Foreseeing from small pieces where a 2-RDM bound needs help: 6 electrons in 7 orbitals of vinylborane with its C1–C2–B–H7 dihedral at 30°

Vinylborane (C₂H₅B, SMILES C=CB, with its heavy atoms numbered from the left), turned about its C2–B bond so that the dihedral C1–C2–B–H7 is 30° (from 0°). Bond lengths in Å: C1–C2 1.33; C2–H6 1.09. We keep 6 electrons in 7 localized RHF/cc-pVDZ orbitals, and freeze the other 16. Filled in the mean field: 1 = σ(C1–C2), 2 = σ(C2–H6), 3 = π(C1–C2). Empty: 4 = p(B), 5 = π*(C1–C2), 6 = σ*(C2–H6), 7 = σ*(C1–C2).

H = Σ h_pq E_pq + ½ Σ (pq|rs)(E_pq E_rs − δ_qr E_ps), where E_pq = a_p†a_q + b_p†b_q, and a and b annihilate up and down electrons. Our bounds are for this finite model, defined by these rounded integrals, with h_pq = h_qp, (pq|rs) = (qp|rs) = (rs|pq) and all others zero. Repulsion integrals under 10 were replaced by their mean field. All energies are in millihartree.
h11 = −3393, h22 = −2883, h33 = −2473, h44 = −1360, h55 = −2296, h66 = −2031, h77 = −2096, h12 = −132, h14 = −46, h16 = −55, h17 = 158, h23 = −3, h24 = 47, h26 = −326, h27 = 77, h34 = 232, h35 = 204, h45 = 22, h46 = −36, h47 = −41, h56 = 3, h57 = 7, h67 = 35
(11|11) = 766, (11|22) = 413, (11|33) = 502, (11|44) = 262, (11|55) = 522, (11|66) = 432, (11|77) = 684, (22|22) = 693, (22|33) = 366, (22|44) = 253, (22|55) = 395, (22|66) = 641, (22|77) = 427, (33|33) = 430, (33|44) = 261, (33|55) = 452, (33|66) = 370, (33|77) = 484, (44|44) = 471, (44|55) = 255, (44|66) = 254, (44|77) = 264, (55|55) = 507, (55|66) = 401, (55|77) = 529, (66|66) = 647, (66|77) = 447, (77|77) = 669
(12|12) = 16, (13|13) = 62, (15|15) = 24, (16|16) = 20, (17|17) = 144, (23|23) = 16, (25|25) = 22, (26|26) = 154, (27|27) = 20, (34|34) = 23, (35|35) = 129, (36|36) = 11, (37|37) = 26, (45|45) = 10, (56|56) = 18, (57|57) = 41, (67|67) = 24
(11|14) = 25, (11|24) = −10, (11|26) = 104, (11|27) = −30, (11|34) = −67, (22|12) = 26, (22|16) = 28, (22|17) = −85, (22|24) = −26, (22|34) = −35, (22|35) = −106, (22|45) = 31, (33|14) = 11, (33|26) = 73, (33|27) = −14, (33|34) = −44, (33|35) = −10, (44|17) = −29, (44|24) = 10, (44|26) = 38, (44|34) = 44, (44|35) = −43, (44|45) = 12, (44|67) = 15, (55|14) = 12, (55|26) = 88, (55|27) = −14, (55|34) = −54, (66|12) = 18, (66|16) = 20, (66|17) = −96, (66|24) = −23, (66|34) = −36, (66|35) = −108, (66|45) = 32, (77|14) = 21, (77|24) = −11, (77|26) = 111, (77|27) = −22, (77|34) = −63
(12|16) = 16, (12|17) = −11, (12|27) = −13, (12|67) = −15, (13|14) = −16, (13|23) = 10, (13|25) = −16, (13|56) = −12, (13|57) = 45, (14|57) = −13, (15|37) = 25, (16|27) = −13, (16|67) = −19, (17|26) = −40, (17|35) = 103, (17|45) = −29, (23|25) = −18, (23|36) = 11, (23|56) = −14, (25|36) = −13, (25|56) = 18, (25|57) = −12, (26|34) = −12, (26|35) = −37, (26|45) = 13, (26|67) = 10, (27|35) = −10, (27|67) = 18, (35|45) = −34, (36|56) = −14

We want to raise a lower bound on the energy E of the lowest singlet. In a large molecule, trying every condition would be too slow. Can small pieces of it, as in the method of increments, tell us which to add? The variational 2-RDM (two-electron reduced density matrix) lower bound, or bootstrap, is a semidefinite program. Its unknowns are the one- and two-body moments (expectation values), and it minimizes ⟨H⟩ under conditions that the true state meets. The moments that it finds, the minimizer, need not be those of any state. They can be taken real, and averaged over spin rotations. We start with the sum rules ⟨N⟩ = 6, ⟨E_pq N⟩ = 6⟨E_pq⟩ and ⟨S²⟩ = 0, and with ⟨O†O⟩ ≥ 0 for every O that removes two electrons (the P condition), adds two (Q) or moves one (G). At each step we try several further conditions, and keep the cheapest that gains at least two thirds as much as the best.

For orbital 1, say, α1 = a1†a1, β1 = b1†b1, α1′ = 1 − α1, n1 = E11, m1 = 2 − n1, S1 is its spin, and z1, s1 and d1 project on zero, single and double occupation. A configuration lists the number of electrons in each orbital. The upper bound comes from a truncated configuration-interaction (CI) trial state, here multireference CISD (up to two electrons moved from 2220000, 2200200 or 1210101), at −10737.702. Its main configurations, with their weights rounded down, are 2220000 95.0%, 2200200 2.6%, 1210101 0.74%, 2020020 0.69%, 0220002 0.25%, 2110110 0.14%. We build several such states with the help of full CI, which is affordable here, and pick one with a small error. Full CI also guides the search, by showing how much is left to gain. Numbers are computed in floating point unless they are called proved. Proved bounds are rounded outwards. Unproved energies and gains can be off by 1 in their last digit, as we round them so that they add up. Working uses the printed numbers, an expectation value given without working uses the unrounded moments, and a 0 may be a small number rounded.

We group each empty orbital with the filled one with which it has the largest exchange integral (pq|pq), which gives {1,7}, {2,6} and {3,4,5}. A piece is a few of these groups, with the other orbitals frozen at their mean-field occupations. P, Q and G are exact for two electrons or two holes, so the error starts with pairs of groups. We compare them with the lowest singlet of each such piece that has two to four empty orbitals.
piece | filled orbitals | largest integral that excites both | gap
{1,2,6,7} | σ(C1–C2) and σ(C2–H6) | (17|26) = −40 | 0.783
{1,3,4,5,7} | σ(C1–C2) and π(C1–C2) | (17|35) = 103 | 1.055
{2,3,4,5,6} | σ(C2–H6) and π(C1–C2) | (26|35) = −37 | 1.419
If these errors simply added, the whole bound's would be 3.257.

Step 1. P, Q and G give −10742.317, which leaves a gap of 4.615. We show a few of the moments, rounded, in units of 10⁻⁴. We mostly pick ones that differ a lot from the trial state's, or that a test below depends on.
moment | meaning | trial state | minimizer
d6 | σ*(C2–H6) doubly occupied | 74 | 94
d7 | σ*(C1–C2) doubly occupied | 29 | 41
m1m2 | holes in σ(C1–C2) times holes in σ(C2–H6) | 9 | 74
m2m3 | holes in σ(C2–H6) times holes in π(C1–C2) | 31 | 119
S1·S6 | spin correlation of σ(C1–C2) and σ*(C2–H6) | 2 | 8
S5·S7 | spin correlation of π*(C1–C2) and σ*(C1–C2) | −34 | −42
E62² | a pair from σ(C2–H6) to σ*(C2–H6) | −1692 | −1853
Against the trial state, the minimizer changes the terms of H that move no electrons by +6.85. Among the others, it saves most on moving a pair from σ(C2–H6) to σ*(C2–H6) (−2.47), then a pair from σ(C1–C2) to σ*(C1–C2) (−1.90), then a pair from π(C1–C2) to π*(C1–C2) (−1.73).
With K = n4 + n5 + n6 + n7 electrons excited, ⟨K(K − 1)⟩/⟨K⟩ would be 1 for double excitations alone. It is 1.04 in the trial state and 1.38 in the minimizer, whose excitations come in larger bunches.

To find the numbered tests, we scan thousands of simple inequalities at the minimizer, and pick a few that it breaks, favouring short ones with a large estimated gain.

(1) The spin of σ*(C1–C2) can't pair fully with σ(C1–C2) and π*(C1–C2) at once. They have spin j ≤ 1, and its product with a spin ½ is at least −(j + 1)/2. So S7·(S1 + S5) ≥ −s7.
⟨s7 + S1·S7 + S5·S7⟩ = 75 + (−45) + (−42) = −12, which is impossible. The trial state gives 6.1.

(2) W = S5·S6 − S1·S6 vanishes unless σ*(C2–H6) has an unpaired electron. If only orbital 5 has one too, W ≥ −¾, and if only 1 has, W ≥ −¼. If both have, W is 0 in the quartet and ±½√3 in the doublets. So, rounding down, W ≥ −⅞ s6.
⟨⅞ s6 + S5·S6 − S1·S6⟩ = ⅞(9) + (−10) − 8 ≈ −10.1, which is impossible. The trial state gives 8.9.

Erdahl's T1 condition is ⟨O†O + OO†⟩ ≥ 0 for any sum O of products of three annihilators. The three-body terms cancel. T2 is like T1, but for products of a creator followed by two annihilators. Braces limit O to some orbitals. Doublet or quartet limits O to that spin. We can ask that a few orbitals have a positive reduced density matrix, with only the electron numbers and spins that the other orbitals can complete. Its higher moments are new unknowns, shared with any other condition on those orbitals.
A condition's cost is its number of Lagrange multipliers: one for an equation or inequality, and r(r + 1)/2 for each spin block with r rows, which makes 3724 for P, Q and G. Its gain is the rise in the bound when we add it and solve again. Its gain in its piece is defined in the same way, for the piece made of its own orbitals, with the conditions kept so far that lie there.
condition | cost | gain in its piece | gain
quartet T2 on {1,2,6,7} | 300 | 0.766 | 0.337
T1 on {1,3,4,5,7} | 875 | 0.780 | 0.587
T1 on {2,3,4,5,6} | 875 | 1.316 | 0.798
density matrix of {1,2,6,7} | 902 | 0.783 | 1.327
quartet T2 on {1,3,4,5,7} | 1275 | 0.820 | 0.660
quartet T2 on {2,3,4,5,6} | 1275 | 1.353 | 1.258
We keep the density matrix of {1,2,6,7}, and the gap falls to 3.288.

Step 2.
moment | meaning | trial state | minimizer
z3 | π(C1–C2) empty | 293 | 343
m2m3 | holes in σ(C2–H6) times holes in π(C1–C2) | 31 | 128
m3n6 | holes in π(C1–C2) times electrons in σ*(C2–H6) | 30 | 108
m3n7 | holes in π(C1–C2) times electrons in σ*(C1–C2) | 93 | 131
E62² | a pair from σ(C2–H6) to σ*(C2–H6) | −1692 | −1804
⟨K(K − 1)⟩/⟨K⟩ is 1.34, against 1.04 in the trial state.

The negative eigenvalues of the whole T1 matrix, over spin orbitals, add up to −590 in those units, with most weight on products of the orbitals 137 (11%), 256 (8%), 236 (7%) and 357 (7%). Those of T2 add up to −3141, led by 3†35 (4%), 3†26 (4%), 5†35 (4%) and 5†26 (3%).

(3) The spin of σ*(C1–C2) can couple to π(C1–C2) only while that holds one electron, and S3·S7 is −¾ in a singlet and ¼ in a triplet. So S3·S7 ≤ ¼ s3.
⟨¼ s3 − S3·S7⟩ = ¼(58) − 27 = −12.5, which is impossible. The trial state gives 5.9.

(4) An odd number of electrons in σ(C1–C2), π(C1–C2) and σ*(C1–C2) leaves a net spin. With Y = m1 + m3 − n7 − 1 and T = S1 + S3 + S7, Y + 2Tz is odd, so its square is at least 1, and averaging over rotations gives 3Y² + 4T² ≥ 3.
⟨Y²⟩ = ⟨1 − m1 − m3 + 3 n7 + 2 z1 + 2 z3 + 2 d7 + 2 m1m3 − 2 m1n7 − 2 m3n7⟩ = 10000 − 152 − 743 + 3(151) + 2(41) + 2(343) + 2(40) + 2(108) − 2(225) − 2(131) = 9910
⟨T²⟩ = ⟨¾ s1 + ¾ s3 + ¾ s7 + 2 S1·S3 + 2 S1·S7 + 2 S3·S7⟩ = ¾(70) + ¾(58) + ¾(71) + 2(−31) + 2(−44) + 2(27) ≈ 53
⟨3Y² + 4T² − 3⟩ = 3(9910) + 4(53) − 30000 = −58, which is impossible. The trial state gives 43.

condition | cost | gain in its piece | gain
T1 on {1,2,6,7} | 220 | 0.000 | 0.000
T1 on {1,3,4,5,7} | 875 | 0.780 | 0.643
T1 on {2,3,4,5,6} | 875 | 1.316 | 0.843
quartet T2 on {1,3,4,5,7} | 1275 | 0.820 | 0.489
quartet T2 on {2,3,4,5,6} | 1275 | 1.353 | 0.895
We keep T1 on {2,3,4,5,6}, and the gap falls to 2.445.

Step 3.
moment | meaning | trial state | minimizer
d7 | σ*(C1–C2) doubly occupied | 29 | 38
n4 | electrons in p(B) | 28 | 50
m2m3 | holes in σ(C2–H6) times holes in π(C1–C2) | 31 | 94
S3·S7 | spin correlation of π(C1–C2) and σ*(C1–C2) | 19 | 27
E71² | a pair from σ(C1–C2) to σ*(C1–C2) | −1030 | −1116
⟨K(K − 1)⟩/⟨K⟩ is 1.26, against 1.04 in the trial state.

(5) The spin of π(C1–C2) can couple to σ*(C1–C2) only while that holds one electron. So S3·S7 ≤ ¼ s7.
⟨¼ s7 − S3·S7⟩ = ¼(77) − 27 = −7.75, which is impossible. The trial state gives 2.2.

condition | cost | gain in its piece | gain
quartet T2 on {1,2,6,7} | 300 | 0.000 | 0.000
T1 on {1,3,4,5,7} | 875 | 0.780 | 0.431
quartet T2 on {1,3,4,5,7} | 1275 | 0.820 | 0.252
quartet T2 on {2,3,4,5,6} | 1275 | 0.043 | 0.116
The last addition has cut the gain of quartet T2 on {2,3,4,5,6} from 0.895 to 0.116. We keep T1 on {1,3,4,5,7}, and the gap falls to 2.014.

Step 4. The unit is now 10⁻⁵.
moment | meaning | trial state | minimizer
m1n7 | holes in σ(C1–C2) times electrons in σ*(C1–C2) | 1919 | 2101
m2m3 | holes in σ(C2–H6) times holes in π(C1–C2) | 310 | 853
m2n6 | holes in σ(C2–H6) times electrons in σ*(C2–H6) | 3157 | 3371
m3n6 | holes in π(C1–C2) times electrons in σ*(C2–H6) | 295 | 711
E71E53 | electrons from σ(C1–C2) to σ*(C1–C2) and from π(C1–C2) to π*(C1–C2) | −15341 | −15924
Against the trial state, the minimizer changes the terms of H that move no electrons by +3.85. Among the others, it saves most on moving two electrons from σ(C1–C2) and π(C1–C2) to π*(C1–C2) and σ*(C1–C2) (−1.11), then a pair from σ(C1–C2) to σ*(C1–C2) (−0.68), then a pair from π(C1–C2) to π*(C1–C2) (−0.64).

The negative eigenvalues of T1 add up to −2389, led by 137 (8%), 126 (8%), 157 (6%) and 127 (6%). Those of T2 add up to −11870, led by 3†35 (4%), 5†35 (4%), 5†26 (3%) and 3†26 (3%).

(6) This tests the amplitude for moving two electrons from π(C1–C2) and π*(C1–C2) to σ(C1–C2) and σ*(C1–C2) with the T1 operators u = a1b1a7, v = a1a2b6 and w = a1a3b5, writing (u,v) for ⟨u†v + vu†⟩.
(u,u) = ⟨α1β1α7 + α1′β1′α7′⟩ = ⟨½ n7 + z1 − ½ m1n7⟩ = ½(1536) + 339 − ½(2101) = 56.5
(v,v) = ⟨α1α2β6 + α1′α2′β6′⟩ = ⟨½ n6 + ¼ m1m2 − ¼ m1n6 − ¼ m2n6 + ⅓ S1·S2 − ⅓ S1·S6 − ⅓ S2·S6⟩ = ½(1821) + ¼(217) − ¼(234) − ¼(3371) + ⅓(−63) − ⅓(31) − ⅓(−70) = 55.5
(w,w) = ⟨α1α3β5 + α1′α3′β5′⟩ = ⟨½ n5 + ¼ m1m3 − ¼ m1n5 − ¼ m3n5 + ⅓ S1·S3 − ⅓ S1·S5 − ⅓ S3·S5⟩ = ½(6836) + ¼(950) − ¼(992) − ¼(12621) + ⅓(−361) − ⅓(213) − ⅓(−453) ≈ 212
(u,v) = ⟨−a7†b1†b6a2⟩ = ⟨−⅙ E12E76 − ⅓ E72E16⟩ = −⅙(109) − ⅓(14) ≈ −22.8
(u,w) = ⟨−a7†b1†b5a3⟩ = ⟨−⅙ E13E75 − ⅓ E73E15⟩ = −⅙(−451) − ⅓(−50) ≈ 92
(v,w) = ⟨a2†b6†b5a3⟩ = ⟨⅓ E23E65 + ⅙ E63E25⟩ = ⅓(175) + ⅙(−8) = 57
For O = 4u + 3v − 2w, (O,O) = 16(56.5) + 9(55.5) + 4(212) + 24(−22.8) − 16(92) − 12(57) ≈ −452, which is impossible. The trial state gives 612.

T2′ extends T2 by letting each of its two squares add its own single annihilators, on any of the same orbitals, to O.
condition | cost | gain in its piece | gain
quartet T2 on {1,2,6,7} | 300 | 0.000 | 0.000
quartet T2 on {1,3,4,5,7} | 1275 | 0.049 | 0.018
quartet T2 on {2,3,4,5,6} | 1275 | 0.043 | 0.084
T2′ on {1,2,6,7} | 2928 | 0.000 | 0.000
T2′ on {1,3,4,5,7} | 10455 | 0.267 | 0.271
T2′ on {2,3,4,5,6} | 10455 | 0.098 | 0.263
We keep T2′ on {1,3,4,5,7}, and the gap falls to 1.743.

Step 5. The unit is now 10⁻⁴.
moment | meaning | trial state | minimizer
m2m3 | holes in σ(C2–H6) times holes in π(C1–C2) | 31 | 75
m2n5 | holes in σ(C2–H6) times electrons in π*(C1–C2) | 35 | 73
m3n6 | holes in π(C1–C2) times electrons in σ*(C2–H6) | 30 | 62
E71² | a pair from σ(C1–C2) to σ*(C1–C2) | −1030 | −1074
E71E53 | electrons from σ(C1–C2) to σ*(C1–C2) and from π(C1–C2) to π*(C1–C2) | −1534 | −1586

condition | cost | gain in its piece | gain
quartet T2 on {1,3,4,5,7} | 1275 | 0.000 | 0.000
T2′ on {1,2,6,7} | 2928 | 0.000 | 0.000
T2′ on {2,3,4,5,6} | 10455 | 0.098 | 0.211
We keep T2′ on {2,3,4,5,6}, and the gap falls to 1.532.

In one more step we solve with 3 conditions, but find none that narrows the gap, so we stop.

At three of the five steps, a condition with the largest gain in its piece also gained most in the whole. These five additions cost 23562. Leaving out each addition in turn would lose 1.100, 0.001, 0.002, 0.219 and 0.211. For comparison, P, Q and G would leave 1.116 with all of T1 at a cost of 6958, or 0.283 with all of T2′ at a cost of 74781.

For the conditions that we kept, the Lagrange multipliers write H as a constant plus terms with nonnegative expectation values (a sum-of-squares certificate, too long to print). Rounding them and the trial state, checking in exact arithmetic and rounding the result outwards proves −10739.235 ≤ E ≤ −10737.702.
Evaluating the certificate in the trial state shows where the remaining gap is, rounded so as to add up: 0.103 in P, 0.080 in Q, 0.696 in G, 0.139 in the density matrix of {1,2,6,7}, 0.010 in T1 on {2,3,4,5,6}, 0.016 in T1 on {1,3,4,5,7}, 0.299 in T2′ on {1,3,4,5,7} and 0.189 in T2′ on {2,3,4,5,6}. Full CI gives −10737.891, so 0.189 of the gap is the trial state's own error.